A lower bound worked in full for H₂SiPH, (4e, 4o)

The model geometry is planar Cs, with these bond lengths in Å: Si–P 2.07; Si–H1 1.49; Si–H2 1.49; P–H3 1.43. Angles: H1–Si–P 122°, H2–Si–P 127°, H3–P–Si 91°. Dihedral: H1–Si–P–H3 180°. H is the Coulomb Hamiltonian of 4 electrons in the 4 natural orbitals of a ¹A′ CASSCF/cc-pVDZ solution, with 14 inner orbitals (12 a′, 2 a″) kept full.

Orbitals (Cs labels; main atomic weights):
1 (a′): σ(P–H3); H3 1s 48%, P 3p 47%
2 (a″): π(Si–P); P 3p 59%, Si 3p 40%
3 (a″): π*(Si–P); Si 3p 58%, P 3p 41%
4 (a′): σ*(P–H3); H3 1s 49%, P 3p 41%

With E_pq = Σ_σ a†_pσ a_qσ, and leaving out the constant energy of the nuclei and inner orbitals, H = Σ h_pq E_pq + ½ Σ (pq|rs)(E_pq E_rs − δ_qr E_ps). The integrals below, rounded to whole millihartrees (mEh), define this finite model, whose lower bounds say nothing about the continuum. Those not related to them by permutation symmetry are zero.
h₁₁ = −1663, h₂₂ = −1226, h₃₃ = −1002, h₄₄ = −1042, h₁₄ = 22, h₂₃ = 167
(11|11) = 546, (22|22) = 330, (33|33) = 317, (44|44) = 559, (11|22) = 295, (11|33) = 275, (11|44) = 532, (22|33) = 312, (22|44) = 300, (33|44) = 280
(12|12) = 10, (13|13) = 8, (14|14) = 140, (23|23) = 87, (24|24) = 11, (34|34) = 10
(11|14) = −87, (11|23) = −70, (12|13) = −8, (12|24) = 8, (12|34) = −7, (13|24) = −7, (13|34) = 7, (14|22) = 36, (14|23) = −19, (14|33) = 34, (14|44) = −100, (22|23) = −29, (23|33) = −9, (23|44) = −76, (24|34) = −10

Enclose its lowest singlet energy E by a trial state and a certificate short enough to check.

Energy bounds are rounded outwards (lower ones down, upper ones up), and floors on eigenvalues and the certificate's constant are rounded down. Gaps come from the printed energies.

The determinant Φ with occupations |2200⟩ has E₀ = 2h₁₁ + 2h₂₂ + (11|11) + (22|22) + 4(11|22) − 2(12|12) = −3742. These orthogonal functions have its spin:
E₃₂²Φ/2, with coupling to Φ (23|23) = 87, lies −2h₂₂ + 2h₃₃ − (22|22) + (33|33) − 4(11|22) + 4(11|33) + 2(12|12) − 2(13|13) = 359 above it
E₄₁²Φ/2, with coupling to Φ (14|14) = 140, lies −2h₁₁ + 2h₄₄ − (11|11) + (44|44) − 4(11|22) + 4(22|44) + 2(12|12) − 2(24|24) = 1273 above it
E₃₁²E₄₂²Φ/4, with coupling to Φ 0
On Φ and these, H − E₀ has the lower triangle [0; 87, 359; 140, 0, 1273; 0, 140, 87, 1630]. The coefficients 1, −0.23, −0.11, 0.02 give E ≤ −3742 − 37.4444/1.0654 ≤ −3777.14. Full CI, which is numerically exact, gives E ≤ −3778.074, so the correlation energy E₀ − E is 36.074 mEh.

On 4 electrons, H is a sum over pairs of K = (h + h′)/3 + v, where h and h′ act on the pair's two electrons and v is their repulsion. A singlet has on average 3 singlet and 3 triplet pairs. Each costs at least K's lowest eigenvalue for its spin (the D condition). The normalized pair 11 has 2×(−1663)/3 + 546 = −562.7, and 12 has (−1663 − 1226)/3 + 295 ± 10. Here are K's blocks, as rounded lower triangles, each with a floor on its eigenvalues that was proved by exact elimination.
Singlet 11, 14, 22, 23, 33, 44: [−562.7; −112.7, −229.7; 10.0, 11.3, −487.3; −11.3, −14.0, 37.7, −343.7; 8.0, 9.9, 87.0, 66.0, −351.0; 140.0, −131.1, 11.0, −14.1, 10.0, −135.7] ≥ −620.5
Singlet 12, 13, 24, 34: [−658.0; −22.3, −605.3; 51.3, −26.0, −445.0; −26.0, 48.3, −30.3, −391.3] ≥ −674.0
Triplet 12, 13, 24, 34: [−678.0; −6.3, −621.3; −35.3, 12.0, −467.0; 12.0, −34.3, −10.3, −411.3] ≥ −684.4
Triplet 14: at least −509.7
Triplet 23: at least −517.7
So E ≥ −3×674.0 − 3×684.4 = −4075.2, a gap of 824% of the correlation energy.

Holes give the Q condition. The full shell has the Fock elements F₁₁ = −1663 + 546 + 2×295 − 10 + 2×275 − 8 + 2×532 − 140 = 929, F₂₂ = −1226 + 330 + 2×295 − 10 + 2×312 − 87 + 2×300 − 11 = 810, F₃₃ = −1002 + 317 + 2×275 − 8 + 2×312 − 87 + 2×280 − 10 = 944, F₄₄ = −1042 + 559 + 2×532 − 140 + 2×300 − 11 + 2×280 − 10 = 1580, F₁₄ = −40 and F₂₃ = −145, and the energy tr(h + F) = −670. Its 4 holes have −F for h and the same repulsion, and form 3 singlet and 3 triplet pairs.
Singlet 11, 14, 22, 23, 33, 44: [−73.3; −104.2, −164.3; 10.0, 11.3, −210.0; −11.3, −14.0, 27.3, −185.7; 8.0, 9.9, 87.0, 55.6, −312.3; 140.0, −122.6, 11.0, −14.1, 10.0, −494.3] ≥ −559.2
Singlet 12, 13, 24, 34: [−274.7; −29.7, −341.3; 57.3, −26.0, −485.7; −26.0, 54.3, −37.7, −551.3] ≥ −575.5
Triplet 12, 13, 24, 34: [−294.7; −13.7, −357.3; −41.3, 12.0, −507.7; 12.0, −40.3, −17.7, −571.3] ≥ −581.9
Triplet 14: at least −444.4
Triplet 23: at least −359.7
So E ≥ −670 − 3×575.5 − 3×581.9 = −4142.2, a gap of 1009%.

Subtracting squares first does better. Let γ_pq = ⟨E_pq⟩ and Γ_pq,rs = Σ_στ ⟨a†_pσ a†_qτ a_sτ a_rσ⟩ = Γ_qp,sr = Γ_rs,pq in a real state, so that ⟨H⟩ = Σ h_pq γ_pq + ½ Σ (pr|qs) Γ_pq,rs. ‖B‖² is ⟨B†B⟩ summed over any spin components, P†_pq = a†_p↑a†_q↓ + a†_q↑a†_p↓ (one term if p = q), and σ_pq = a†_p σ a_q with Pauli's matrices.
s₁ = ‖P†₁₁ − 0.83P†₁₄ + 0.11P†₄₄‖² = 2.3899 − 1.6889γ₁₁ − 0.701γ₄₄ + 1.8426γ₁₄ + 0.5Γ₁₁,₁₁ + 0.6889Γ₁₄,₁₄ + 0.6889Γ₁₄,₄₁ + 0.00605Γ₄₄,₄₄ − 1.66Γ₁₁,₁₄ + 0.11Γ₁₁,₄₄ − 0.1826Γ₁₄,₄₄
s₂ = ‖P†₂₂ + 0.62P†₁₄ + 0.23P†₃₃‖² = 1.8217 − 0.3844γ₁₁ − γ₂₂ − 0.0529γ₃₃ − 0.3844γ₄₄ + 0.3844Γ₁₄,₁₄ + 0.3844Γ₁₄,₄₁ + 0.5Γ₂₂,₂₂ + 0.02645Γ₃₃,₃₃ + 1.24Γ₁₄,₂₂ + 0.2852Γ₁₄,₃₃ + 0.23Γ₂₂,₃₃
s₃ = ‖P†₂₂ + 0.37P†₂₃ + 0.23P†₃₃‖² = 1.3267 − 1.1369γ₂₂ − 0.1898γ₃₃ − 0.9102γ₂₃ + 0.5Γ₂₂,₂₂ + 0.1369Γ₂₃,₂₃ + 0.1369Γ₂₃,₃₂ + 0.02645Γ₃₃,₃₃ + 0.74Γ₂₂,₂₃ + 0.23Γ₂₂,₃₃ + 0.1702Γ₂₃,₃₃
s₄ = ‖σ₁₄ − 0.11σ₄₁ + 0.02σ₃₂‖² = 0.0363γ₁₁ + 0.0012γ₂₂ + 3γ₄₄ − 2.0242Γ₁₄,₁₄ − 1.0121Γ₁₄,₄₁ − 0.0008Γ₂₃,₂₃ − 0.0004Γ₂₃,₃₂ + 0.66Γ₁₁,₄₄ − 0.08Γ₁₂,₃₄ − 0.04Γ₁₂,₄₃ + 0.0088Γ₁₃,₂₄ + 0.0044Γ₁₃,₄₂
s₅ = ‖P†₂₂ + 0.23P†₃₃ + 0.11P†₁₁ + 0.04P†₄₄‖² = 1.0666 − 0.0121γ₁₁ − γ₂₂ − 0.0529γ₃₃ − 0.0016γ₄₄ + 0.00605Γ₁₁,₁₁ + 0.5Γ₂₂,₂₂ + 0.02645Γ₃₃,₃₃ + 0.0008Γ₄₄,₄₄ + 0.11Γ₁₁,₂₂ + 0.0253Γ₁₁,₃₃ + 0.0044Γ₁₁,₄₄ + 0.23Γ₂₂,₃₃ + 0.04Γ₂₂,₄₄ + 0.0092Γ₃₃,₄₄
s₆ = ‖E₁₄ + 0.11E₄₁ − 0.07E₃₂ − 0.06E₂₃‖² = 0.0121γ₁₁ + 0.0049γ₂₂ + 0.0036γ₃₃ + γ₄₄ + 1.0121Γ₁₄,₄₁ + 0.0085Γ₂₃,₃₂ + 0.22Γ₁₁,₄₄ − 0.1532Γ₁₂,₄₃ − 0.1354Γ₁₃,₄₂ + 0.0084Γ₂₂,₃₃
s₇ = ‖P†₁₂ − 0.73P†₁₃ + 0.44P†₂₄ − 0.08P†₃₄‖² = 3.4658 − 1.5329γ₁₁ − 1.1936γ₂₂ − 0.5393γ₃₃ − 0.2γ₄₄ − 0.9968γ₁₄ + 1.5304γ₂₃ + Γ₁₂,₁₂ + Γ₁₂,₂₁ + 0.5329Γ₁₃,₁₃ + 0.5329Γ₁₃,₃₁ + 0.1936Γ₂₄,₂₄ + 0.1936Γ₂₄,₄₂ + 0.0064Γ₃₄,₃₄ + 0.0064Γ₃₄,₄₃ − 1.46Γ₁₂,₁₃ + 0.88Γ₁₂,₂₄ − 1.46Γ₁₂,₃₁ − 0.16Γ₁₂,₃₄ + 0.88Γ₁₂,₄₂ − 0.16Γ₁₂,₄₃ − 0.6424Γ₁₃,₂₄ + 0.1168Γ₁₃,₃₄ − 0.6424Γ₁₃,₄₂ + 0.1168Γ₁₃,₄₃ − 0.0704Γ₂₄,₃₄ − 0.0704Γ₂₄,₄₃
s₈ = ‖P†₁₁ − 0.12P†₂₂ + 0.11P†₄₄ + 0.01P†₃₃‖² = 1.0266 − γ₁₁ − 0.0144γ₂₂ − 0.0001γ₃₃ − 0.0121γ₄₄ + 0.5Γ₁₁,₁₁ + 0.0072Γ₂₂,₂₂ + 0.00005Γ₃₃,₃₃ + 0.00605Γ₄₄,₄₄ − 0.12Γ₁₁,₂₂ + 0.01Γ₁₁,₃₃ + 0.11Γ₁₁,₄₄ − 0.0012Γ₂₂,₃₃ − 0.0132Γ₂₂,₄₄ + 0.0011Γ₃₃,₄₄
s₉ = ‖P†₁₃ + 0.6P†₁₂ + 0.28P†₂₄ − 0.02P†₃₄‖² = 2.8776 − 1.36γ₁₁ − 0.4384γ₂₂ − 1.0004γ₃₃ − 0.0788γ₄₄ − 0.296γ₁₄ − 1.1888γ₂₃ + 0.36Γ₁₂,₁₂ + 0.36Γ₁₂,₂₁ + Γ₁₃,₁₃ + Γ₁₃,₃₁ + 0.0784Γ₂₄,₂₄ + 0.0784Γ₂₄,₄₂ + 0.0004Γ₃₄,₃₄ + 0.0004Γ₃₄,₄₃ + 1.2Γ₁₂,₁₃ + 0.336Γ₁₂,₂₄ + 1.2Γ₁₂,₃₁ − 0.024Γ₁₂,₃₄ + 0.336Γ₁₂,₄₂ − 0.024Γ₁₂,₄₃ + 0.56Γ₁₃,₂₄ − 0.04Γ₁₃,₃₄ + 0.56Γ₁₃,₄₂ − 0.04Γ₁₃,₄₃ − 0.0112Γ₂₄,₃₄ − 0.0112Γ₂₄,₄₃

In ⟨H⟩ − 121.4s₁ − 19.4s₂ − 59s₃ − 96.7s₄ − 92s₅ − 176s₆ − 13s₇ − 17s₈ − 4s₉, these coefficients change:
constant: −2.3899×121.4 − 1.8217×19.4 − 1.3267×59 − 1.0666×92 − 3.4658×13 − 1.0266×17 − 2.8776×4 ≥ −575.9
γ₁₁: −1663 + 1.6889×121.4 + 0.3844×19.4 − 0.0363×96.7 + 0.0121×92 − 0.0121×176 + 1.5329×13 + 17 + 1.36×4 ≈ −1412.67
γ₂₂: −1226 + 19.4 + 1.1369×59 − 0.0012×96.7 + 92 − 0.0049×176 + 1.1936×13 + 0.0144×17 + 0.4384×4 ≈ −1030.99
γ₃₃: −1002 + 0.0529×19.4 + 0.1898×59 + 0.0529×92 − 0.0036×176 + 0.5393×13 + 0.0001×17 + 1.0004×4 ≈ −974.53
γ₄₄: −1042 + 0.701×121.4 + 0.3844×19.4 − 3×96.7 + 0.0016×92 − 176 + 0.2×13 + 0.0121×17 + 0.0788×4 ≈ −1412.27
γ₁₄: 44 − 1.8426×121.4 + 0.9968×13 + 0.296×4 ≈ −165.55
γ₂₃: 334 + 0.9102×59 − 1.5304×13 + 1.1888×4 ≈ 372.56
Γ₁₁,₁₁: 273 − 0.5×121.4 − 0.00605×92 − 0.5×17 ≈ 203.24
Γ₁₂,₁₂: 295 − 13 − 0.36×4 = 280.56
Γ₁₂,₂₁: 10 − 13 − 0.36×4 = −4.44
Γ₁₃,₁₃: 275 − 0.5329×13 − 4 ≈ 264.07
Γ₁₃,₃₁: 8 − 0.5329×13 − 4 ≈ −2.93
Γ₁₄,₁₄: 532 − 0.6889×121.4 − 0.3844×19.4 + 2.0242×96.7 ≈ 636.65
Γ₁₄,₄₁: 140 − 0.6889×121.4 − 0.3844×19.4 + 1.0121×96.7 − 1.0121×176 ≈ −31.35
Γ₂₂,₂₂: 165 − 0.5×19.4 − 0.5×59 − 0.5×92 − 0.0072×17 ≈ 79.68
Γ₂₃,₂₃: 312 − 0.1369×59 + 0.0008×96.7 ≈ 304
Γ₂₃,₃₂: 87 − 0.1369×59 + 0.0004×96.7 − 0.0085×176 ≈ 77.47
Γ₂₄,₂₄: 300 − 0.1936×13 − 0.0784×4 ≈ 297.17
Γ₂₄,₄₂: 11 − 0.1936×13 − 0.0784×4 ≈ 8.17
Γ₃₃,₃₃: 158.5 − 0.02645×19.4 − 0.02645×59 − 0.02645×92 − 0.00005×17 ≈ 153.99
Γ₃₄,₃₄: 280 − 0.0064×13 − 0.0004×4 ≈ 279.92
Γ₃₄,₄₃: 10 − 0.0064×13 − 0.0004×4 ≈ 9.92
Γ₄₄,₄₄: 279.5 − 0.00605×121.4 − 0.0008×92 − 0.00605×17 ≈ 278.59
Γ₁₁,₁₄: −174 + 1.66×121.4 ≈ 27.52
Γ₁₁,₂₂: 10 − 0.11×92 + 0.12×17 = 1.92
Γ₁₁,₃₃: 8 − 0.0253×92 − 0.01×17 ≈ 5.5
Γ₁₁,₄₄: 140 − 0.11×121.4 − 0.66×96.7 − 0.0044×92 − 0.22×176 − 0.11×17 ≈ 21.83
Γ₁₂,₁₃: −140 + 1.46×13 − 1.2×4 = −125.82
Γ₁₂,₂₄: 16 − 0.88×13 − 0.336×4 ≈ 3.22
Γ₁₂,₃₁: −16 + 1.46×13 − 1.2×4 = −1.82
Γ₁₂,₃₄: −14 + 0.08×96.7 + 0.16×13 + 0.024×4 ≈ −4.09
Γ₁₂,₄₂: 72 − 0.88×13 − 0.336×4 ≈ 59.22
Γ₁₂,₄₃: −38 + 0.04×96.7 + 0.1532×176 + 0.16×13 + 0.024×4 ≈ −4.99
Γ₁₃,₂₄: −14 − 0.0088×96.7 + 0.6424×13 − 0.56×4 ≈ −8.74
Γ₁₃,₃₄: 14 − 0.1168×13 + 0.04×4 ≈ 12.64
Γ₁₃,₄₂: −38 − 0.0044×96.7 + 0.1354×176 + 0.6424×13 − 0.56×4 ≈ −8.48
Γ₁₃,₄₃: 68 − 0.1168×13 + 0.04×4 ≈ 66.64
Γ₁₄,₂₂: 16 − 1.24×19.4 ≈ −8.06
Γ₁₄,₃₃: 14 − 0.2852×19.4 ≈ 8.47
Γ₁₄,₄₄: −200 + 0.1826×121.4 ≈ −177.83
Γ₂₂,₂₃: −58 − 0.74×59 = −101.66
Γ₂₂,₃₃: 87 − 0.23×19.4 − 0.23×59 − 0.23×92 − 0.0084×176 + 0.0012×17 = 46.35
Γ₂₂,₄₄: 11 − 0.04×92 + 0.0132×17 ≈ 7.54
Γ₂₃,₃₃: −18 − 0.1702×59 ≈ −28.04
Γ₂₄,₃₄: −152 + 0.0704×13 + 0.0112×4 = −151.04
Γ₂₄,₄₃: −20 + 0.0704×13 + 0.0112×4 = −19.04
Γ₃₃,₄₄: 10 − 0.0092×92 − 0.0011×17 ≈ 9.13
Sharing each, unrounded, among its equal moments gives new integrals, and a new K.
Singlet 11, 14, 22, 23, 33, 44: [−535.29; −19.56, −336.35; 1.92, −5.70, −527.97; −11.31, −14.00, 15.93, −287.04; 5.50, 5.99, 46.35, 67.99, −341.70; 21.83, −164.77, 7.54, −14.14, 9.13, −384.34] ≥ −539.12
Singlet 12, 13, 24, 34: [−538.43; −1.73, −534.59; 3.62, −8.61, −509.08; −4.54, 12.05, −22.95, −505.77] ≥ −539.11
Triplet 12, 13, 24, 34: [−529.55; 0.09, −528.73; −0.41, −0.13, −525.42; 0.45, 0.59, −3.91, −525.60] ≥ −529.61
Triplet 14: at least −273.65
Triplet 23: at least −441.98
So E ≥ −575.9 − 3×539.12 − 3×529.61 = −3782.09, a gap of 11%, and with the short trial state −3782.09 ≤ E ≤ −3777.14.

What each square buys, with the weights optimized afresh each time:
square | E ≥ with those up to it | E ≥ with all but it
s₁ | −3897.5 | −3893.3
s₂ | −3863.6 | −3790.2
s₃ | −3842.6 | −3809.6
s₄ | −3821.6 | −3811.5
s₅ | −3810.9 | −3810.8
s₆ | −3797.4 | −3799.3
s₇ | −3786.1 | −3797.4
s₈ | −3784.1 | −3786.1
s₉ | −3782.0 | −3784.1

A semidefinite program over all squares of aa, a†a† and a†a (DQG) certifies −3779.135 (a gap of 2.9%, in 0.02 s). Adding T1 and T2′, the sums of two squares of cubic operators whose three-electron terms cancel, gives −3778.078 (a gap of 0.011%, in 0.04 s).